Casimir inequalities for the spin-1 Heisenberg bond-alternating chain

Each cell n ∈ ℤ has spins aₙ and bₙ of length 1 (ħ = 1), and

H = Σₙ [2 aₙ·bₙ + bₙ·aₙ₊₁].

Bound the ground-state energy per cell, e, in exact rationals by adding angular momenta.

Bounds and percentage ranges are rounded outwards (lower ends down, upper ends up). The gap and percentages come from the printed bounds.

Averaged over n, let x = ⟨aₙ·bₙ⟩ and y = ⟨bₙ·aₙ₊₁⟩, so that e = 2x + y. A block here is two groups of spins, with one coupling inside each and one between them. The pairs in a group of total length A add up to [A(A + 1) − Σs(s + 1)]/2, and groups of lengths A ≥ B have a scalar product in [−B(A + 1), AB]. A block's lowest level is a linear inequality on the means, and a linear program combines these.

Single bonds give x ≥ −2 and y ≥ −2, so e ≥ −4 − 2 = −6.

Blocks of three spins:
- b₁·(a₁ + a₂) ≥ −1×(2 + 1), so x + y ≥ −3 (the last optimum had −4).
Then e = x + (x + y) ≥ −2 − 3 = −5. An optimal point is x = −2, y = −1. Such blocks of four, five or six gain nothing in x and y alone.

All two-group blocks of up to six among seven consecutive spins (ordered a₁, b₁, a₂, …), with 9 unknowns, stay at −5.

From above, take products of blocks in which two groups at full length are coupled to their least total spin. The projection theorem gives the moments, and a bond between blocks has their product. Periods of 1, 2, 3 and 4 cells were searched.
- Single spins, repeated every cell: point a₁ up and b₁ down. Then x = −1 and y = −1, so e ≤ −3.
- Pairs, repeated every cell: couple a₁ with b₁ to a singlet, so that ⟨a₁·b₁⟩ = −2. Then x = −2 and y = 0, so e ≤ −4.
- Up to five spins: nothing lower was found.

Numerically, locally translation-invariant density matrices on 7 spins certify e ≥ −4.428 (0.6 s for the best cluster tried), and a matrix-product state of bond dimension 32 certifies e ≤ −4.377 (0.5 s). The gap between the rational bounds −5 and −4 is 1.00, about 23% of |e| ≈ 4.377. By the numerical bounds, the rational lower bound's own error is 57 to 63% of that gap.

The matrix-product state has x = −1.784 and y = −0.810 (uncertified). Its excess over −5 is the sum of each inequality's slack times its multiplier:

inequality | slack | multiplier | product
x ≥ −2 | 0.216 | 1 | 0.216
x + y ≥ −3 | 0.406 | 1 | 0.406

These products, from the rounded means, add up to 0.622.

With coupling J on the y bonds, e = 2x + Jy. The inequalities above give:

J | optimal x, y | e ≥
0 to 2 | −2, −1 | −4 − J
2 to 8 | −1, −2 | −2 − 2J